Bottom of the lowest band, from local energies, in a one-dimensional lattice without a centre of inversion

A particle in the infinite continuum has H = −∇² + V, where

V = −0.1 C₁ + 0.1 C₂ + 0.05 C₃
C₁ = cos x
C₂ = sin x
C₃ = cos 2x

Here x is the position times the lattice's wave number b, and energies are in units of ħ²b²/2m. Bound the least energy E₀, which is measured from V's mean.

Bounds and percentage ranges are rounded outwards (lower limits down, upper ones up). Percentages come from the printed numbers.

Term by term V ≥ −(0.1×1 + 0.1×1 + 0.05×1) = −0.25, and subdividing the cell proves V ≥ v = −0.167. To improve on E₀ ≥ −0.167, write H = (∇ + ∇S)†·(∇ + ∇S) + ε, with S real and periodic. Here ε = V + ∇²S − |∇S|² is the local energy of exp(−S). The first term is nonnegative and annihilates exp(−S), so min ε ≤ E₀ ≤ max ε (Barta).

Build S from C₁, C₂ and C₃. Each symmetrized wave C below has −∇²C = tC, so its coefficient in ∇Cᵢ·∇Cⱼ is that in CᵢCⱼ times (tᵢ + tⱼ − t)/2.

wave | t | size at most
C₁ | 1 | 1
C₂ | 1 | 1
C₃ | 4 | 1
C₄ = sin 2x | 4 | 1
C₅ = cos 3x | 9 | 1
C₆ = sin 3x | 9 | 1
C₇ = cos 4x | 16 | 1

C₁² = 1/2 + (1/2) C₃, so |∇C₁|² = 1/2 − (1/2) C₃
C₁C₂ = (1/2) C₄, so ∇C₁·∇C₂ = −(1/2) C₄
C₁C₃ = (1/2) C₁ + (1/2) C₅, so ∇C₁·∇C₃ = C₁ − C₅
C₂² = 1/2 − (1/2) C₃, so |∇C₂|² = 1/2 + (1/2) C₃
C₂C₃ = −(1/2) C₂ + (1/2) C₆, so ∇C₂·∇C₃ = −C₂ − C₆
C₃² = 1/2 + (1/2) C₇, so |∇C₃|² = 2 − 2 C₇

For S = s₁C₁ + s₂C₂ + s₃C₃, ε has mean −0.5 s₁² − 0.5 s₂² − 2 s₃², and its terms include C₁ times −0.1 − s₁ − 2 s₁s₃, C₂ times 0.1 − s₂ + 2 s₂s₃ and C₃ times 0.05 − 4 s₃ + 0.5 s₁² − 0.5 s₂².

The coefficients −0.1, 0.1 and 0.0125 would make ∇²S cancel V. Tuned for a term-by-term estimate, S = −0.098 C₁ + 0.1 C₂ + 0.012 C₃ gives
ε = −0.01009 + 0.000352 C₁ + 0.0024 C₂ + 0.001802 C₃ − 0.0098 C₄ − 0.002352 C₅ + 0.0024 C₆ + 0.000288 C₇.
The waves add up to at most 0.01940 in size, so E₀ ≥ −0.0295.

Tuned for the true minimum, S = −0.089 C₁ + 0.098 C₂ + 0.012 C₃ gives
ε = −0.0090505 − 0.008864 C₁ + 0.004352 C₂ + 0.0011585 C₃ − 0.008722 C₄ − 0.002136 C₅ + 0.002352 C₆ + 0.000288 C₇.
At x = 0, ε ≈ −0.0186, and subdivision proves −0.0196 ≤ ε ≤ 0.012 everywhere.

Since min ε is concave in S, it can be maximized numerically, and then proved by subdivision. The listed waves join S in order of their terms' sizes in the last ε above. The shortfall is measured from the upper end of −0.010234 ≤ E₀ ≤ −0.010233, which Ritz's method and a Schur complement give in 55 fully symmetric functions (the ground state is positive, so it has that symmetry).

waves in S | rounded coefficients of C₁, C₂, C₃ | E₀ ≥ | relative shortfall | time
C₁, C₂ and C₃ | −0.088, 0.098, 0.011 | −0.01907 | 86% | 15 ms
+ C₄, C₆ | −0.096, 0.10, 0.012 | −0.01197 | 17% | 14 ms
+ C₅, C₇ | −0.097, 0.10, 0.012 | −0.01051 | 2.7% | 16 ms
+ 7 more from the previous row's ε | −0.097, 0.10, 0.012 | −0.01041 | 1.7% | 23 ms
+ 6 more from the previous row's ε | −0.097, 0.10, 0.012 | −0.01038 | 1.4% | 55 ms
+ 4 more from the previous row's ε | −0.097, 0.10, 0.012 | −0.01037 | 1.3% | 49 ms
+ 4 more from the previous row's ε | −0.097, 0.10, 0.012 | −0.01036 | 1.2% | 62 ms

Add one wave to C₁, C₂ and C₃ and optimize again. C₄ with a rounded coefficient of −0.0022 gives E₀ ≥ −0.01357 (removing 62% of the shortfall), C₅ with −0.00050 gives −0.01745 (18%), C₆ with −0.00022 gives −0.01836 (8.0%) and C₇ with 0.00015 gives −0.01815 (10%).

Second-order perturbation theory gives −0.1²×(1/2)/1 − 0.1²×(1/2)/1 − 0.05²×(1/2)/4 ≈ −0.0103125, which is provably too low, by 0.76% to 0.78% of |E₀|.